Delsarte–Yudin bounds for 240 particles on the sphere S³ with the Gaussian core exp(−20r²)

N = 240 classical particles lie on the unit sphere in ℝ⁴, and r is the chord between two. The energy E sums exp(−20r²) over all 28680 pairs, and E₀ is its minimum.

Bounds are rounded outwards (lower ones down, upper ones up). Gaps come from the printed bounds, and shares of the gap are rounded so that they add up.

With t = x·y = 1 − r²/2, a pair has f(t) = exp(40t − 40). The zonal polynomials of S³ are P₁ = t, P₂ = (4t² − 1)/3, P₃ = 2t³ − t, P₄ = (16t⁴ − 12t² + 1)/5, P₅ = (16t⁵ − 16t³ + 3t)/3, P₆ = (64t⁶ − 80t⁴ + 24t² − 1)/7, P₇ = 16t⁷ − 24t⁵ + 10t³ − t, … By the addition theorem, each structure factor S_k = 1 + (1/120) Σ_pairs P_k(t) is a sum of squares. For h = Σ c_k P_k,
E = 28800 c₀ − 120 h(1) + Σ_pairs (f − h) + 120 Σ_(k≥1) c_k S_k,
so E₀ ≥ 28800 c₀ − 120 h(1) if h ≤ f and c₁, c₂, … ≥ 0.

Where should h touch f? The uniform moments are ⟨t^j⟩ = 0, 1/4, 0, 1/8, 0, 5/64, 0, 7/128, 0, … If S₁ to S_m vanished, a particle's 239 partners would have Σ t^j = 240⟨t^j⟩ − 1 = −1, 59, −1, 29, −1, 71/4, −1, 97/8, −1, … up to j = m. Rule m, the Gauss or Radau quadrature for these sums, puts w partners at each root t of a polynomial. As f's derivatives are nonnegative, its Hermite interpolant there is an h ≤ f. Each has c_k ≥ 0, and proves E₀ ≥ 120 Σ w f. The last column is the rule's own 1 + Σ w P_(m+1)(t), which no real configuration can make negative. The table skips some m, and its entries are calculated from the unrounded t and w.
m | polynomial | t (w) | f(t) | lower bound | S_(m+1)
1 | 239t + 1 | −0.004 (239) | 3.6×10⁻¹⁸ | 1×10⁻¹³ | −79
2 | (t + 1)(119t − 29) | −1 (47.64), 0.244 (191.36) | 1.8×10⁻³⁵, 7.272×10⁻¹⁴ | 1×10⁻⁹ | −88
3 | 235t² + 3t − 58 | −0.503 (118.97), 0.490 (120.03) | 7.7×10⁻²⁷, 1.407×10⁻⁹ | 2×10⁻⁵ | −46
4 | (t + 1)(174t² − 55t − 29) | −1 (16.95), −0.280 (132.89), 0.596 (89.16) | 1.8×10⁻³⁵, 5.9×10⁻²³, 9.520×10⁻⁸ | 0.001 | −51
6 | (t + 1)(88t³ − 30t² − 33t + 5) | −1 (7.88), −0.543 (78.78), 0.141 (105.55), 0.743 (46.8) | 1.8×10⁻³⁵, 1.6×10⁻²⁷, 1.2×10⁻¹⁵, 3.402×10⁻⁵ | 0.1 | −34
7 | 168t⁴ + 8t³ − 123t² − 3t + 10 | −0.811 (32.57), −0.318 (85.51), 0.293 (86.28), 0.788 (34.63) | 3.4×10⁻³², 1.3×10⁻²³, 5.229×10⁻¹³, 0.0002104 | 0.8 | −23
10 | (t + 1)(2040t⁵ − 640t⁴ − 1700t³ + 384t² + 255t − 24) | −1 (2.55), −0.774 (30.72), −0.384 (63.19), 0.087 (72.47), 0.532 (51.34), 0.853 (18.73) | 1.8×10⁻³⁵, 1.5×10⁻³¹, 9.1×10⁻²⁵, 1.4×10⁻¹⁶, 7.449×10⁻⁹, 0.002769 | 6.22 | −18
13 | 400t⁷ + 112t⁶ − 552t⁵ − 120t⁴ + 210t³ + 30t² − 19t − 1 | −0.928 (8.09), −0.723 (27.77), −0.415 (47.94), −0.050 (57.4), 0.319 (51.21), 0.641 (33.26), 0.876 (13.33) | 3.2×10⁻³⁴, 1.2×10⁻³⁰, 2.6×10⁻²⁵, 5.7×10⁻¹⁹, 1.490×10⁻¹², 5.885×10⁻⁷, 0.006886 | 11.02 | −5.8
14 | (t + 1)(128t⁷ − 168t⁵ + 60t³ − 5t) | −1 (1), −0.877 (12.99), …, 0.346 (47.6), 0.651 (31.41), 0.877 (12.99) | 1.8×10⁻³⁵, 2.5×10⁻³³, …, 4.406×10⁻¹², 8.598×10⁻⁷, 0.007277 | 11.34 | 0
The rule for m = 15 is the same. Rule 14 has S₁₆ = 18, S₁₇ = 0, S₁₈ = −8.7, S₁₉ = 0, S₂₀ = 1.6.

Rule 14 violates S₁₈ ≥ 0. Linear programs go further, with h ≤ f proved in interval arithmetic.
degree | k > 14 held at S_k ≈ 0 | nearest shells t (w) with w ≥ 0.01, uncertified | lower bound | next S_k ≤ −0.002 (k ≤ 38) | seconds
18 | 18 | 0.359 (45.12), 0.654 (30.73), 0.877 (12.9) | 11.41 | S₁₉ = −6.5 | 0.1
19 | 17, 18, 19 | 0.372 (41.88), 0.656 (30.13), 0.877 (12.84) | 11.46 | S₂₀ = −9.0 | 0.2
20 | 17, 18, 19, 20 | 0.406 (32.77), 0.661 (28.81), 0.878 (12.72) | 11.55 | S₂₁ = −7.8 | 0.1
21 | 17, 18, 19, 20, 21 | 0.454 (23.11), 0.667 (27), 0.878 (12.61) | 11.63 | S₂₂ = −7.0 | 0.1
38 | 17, 18, 19, 20, 21, 22, 23, 24, 28, 29, 33, 34, 35, 36, 37 | 0.558 (16.87), 0.685 (20.33), 0.879 (12.38) | 11.771 | – | 0.5

The best of 195 numerical descents has, numerically, 123 kinds of site, with t from −0.989 to 0.906. Its verified energy gives 11.771 ≤ E₀ ≤ 12.692. Relative to the upper bound, the gap is 100% at degree 1, 100% at 2, 100% at 3, 100% at 4, 99% at 6, 94% at 7, 51% at 10, 13% at 13, 11% at 14, 10% at 18, 9.7% at 19, 9.0% at 20, 8.4% at 21 and 7.3% at 38.

Of the remaining gap of 0.921, Σ (f − h) supplies 50.2% (all shares are uncertified, and from unrounded values). Here the trial's pairs are assigned to the relaxed optimum's nearest shell in t, for the first 7 of 16:
r | partners, relaxed | partners, trial | share of gap
0.492 | 12.4 | 12.51 | 42.6%
0.794 | 20.3 | 19.91 | 6.9%
0.940 | 16.9 | 17.75 | 0.3%
1.140 | 27.7 | 21.03 | 0.1%
1.197 | 12.6 | 20.33 | under 0.1%
1.326 | 19.8 | 18.71 | under 0.1%
1.441 | 25.6 | 23.65 | under 0.1%
The S_k supply 49.8%, with 20.6% from those that the next table leaves out. Forbidding P_k at degree 38 adds the last column to the relative gap. A 0 means zero within the solvers' tolerance.
k | c_k | relaxed S_k | trial S_k | share of gap | loss
1 | 0.00506 | 0 | 8.4×10⁻⁵ | under 0.1% | 93%
2 | 0.0105 | 0 | 0.00032 | under 0.1% | 93%
12 | 0.00572 | 0 | 0.064 | 4.8% | 21%
13 | 0.00259 | 0 | 0.22 | 7.4% | 8.3%
14 | 0.000745 | 0 | 0.94 | 9.1% | 0.39%
15 | 0 | 6.3 | 5.9 | 0% | 0
16 | 0 | 5.5 | 3.1 | 0% | 0
17 | 0.000351 | 0 | 0.53 | 2.4% | 0.96%
18 | 0.000730 | 0 | 0.58 | 5.5% | 2.4%